Antiferromagnetic spin-1 bosons on the ruby lattice at filling 1

Each site of the infinite ruby lattice (the 3.4.6.4 tiling) holds any number of spin-1 bosons, with Cartesian components a, b, c, total number n and total spin S. A site has 2 hexagon bonds and 2 triangle bonds.
H = −Σ_hexagon K_ij − Σ_triangle K_ij + Σ u_i, with K_ij = a_i†a_j + b_i†b_j + c_i†c_j + h.c. and u = 4n(n − 1) + 0.4(S² − 2n).
Bound e, the lowest energy per site at mean density ⟨n⟩ = 1.

Bounds and percentage ranges are rounded outwards (lower ends down, upper ends up). Gaps and other percentages come from the printed numbers.

Anderson's bound writes H as a sum of overlapping cluster Hamiltonians h, each at least its lowest level. Single bonds need no chemical potential here. Each h conserves N = Σ n, so small N can be diagonalized (levels at or near the minimum are rounded down, to certified floors). For the tail of large N, h is bounded by a sum of one-site floors, since ±K_ij ≤ n_i + n_j, and S² ≥ 0 gives u ≥ −4.8n + 4n².
A hexagon bond has h = −K₁₂ + ¼(u₁ + u₂). For N = 0…3 the lowest levels are 0, −1, −1.3541, −0.639. For whole n the floor is n² − 2.2n ≥ n − 2.4 on each end, so h ≥ N − 4.8, which is at least −0.8 from N = 4 on.
A triangle bond has the same h as a hexagon bond.
So e ≥ −1.3541 − 1.3541 ≥ −2.709.

Trial states bound e from above. The best Gutzwiller product of one-site states that was found has probabilities P(0), P(1), … ≈ 0.200, 0.613, 0.176, 0.011, <0.001, … with a condensate amplitude of 0.89. From its unrounded amplitudes, on-site energy 1.6387 and hopping −3.1776 give e ≤ −1.538. Products of clusters of 2 sites, holding 1/6 of the hexagon bonds and 1/3 of the triangle bonds, give −1.562.

In the table, a cluster's bonds first have equal weights within a class, each with its share of its ends. Then each u, n and bond gets its own weight. The chemical potential is optimized for every entry. Sectors up to the listed N (lower for a row's smaller clusters) are certified one by one, on symmetric states, which hold the lowest level by Perron–Frobenius. Gaps from the reweighted bounds to −1.562 are relative to T = 3.18, the size of the hopping energy in the cluster product.
clusters | sites | N ≤ | states in the largest sector | e ≥ (equal) | e ≥ (reweighted) | gap | seconds
bonds | 2, 2 | 11 | 2184 | −2.709 | −2.709 | 36% | 1
pairs of adjacent bonds of one class | 3, 3 | 7 | 3312 | −2.248 | −2.226 | 21% | 1
triangles + hexagon bonds | 3, 2 | 7 | 1167 | −2.465 | −2.454 | 28% | 0.3
4-rings | 4 | 8 | 18990 | −2.104 | −2.104 | 17% | 2

At the optimum the 4-site cluster has N = 4, and P(n) ≈ 0.175, 0.656, 0.163, 0.006, <0.001, …, against 0.198, 0.616, 0.175, 0.011, <0.001, … in the cluster product. Thus −2.104 ≤ e ≤ −1.562, and the Gutzwiller bound is too high by 0.75% to 18% of T.

With the hopping scaled by s, using reweighted pairs of adjacent bonds of one class:
s | e ≥ | Gutzwiller e ≤
1/4 | −0.164 | 0.000
1/2 | −0.666 | −0.187
3/4 | −1.392 | −0.787
5/4 | −3.116 | −2.362
3/2 | −4.037 | −3.228
2 | −5.930 | −5.034
As e is concave in s, the true hopping energy at s = 1 is at least (−5.93 + 1.562)/1 = −4.368 and at most (−1.562 + 0.164)/0.75 = −1.864.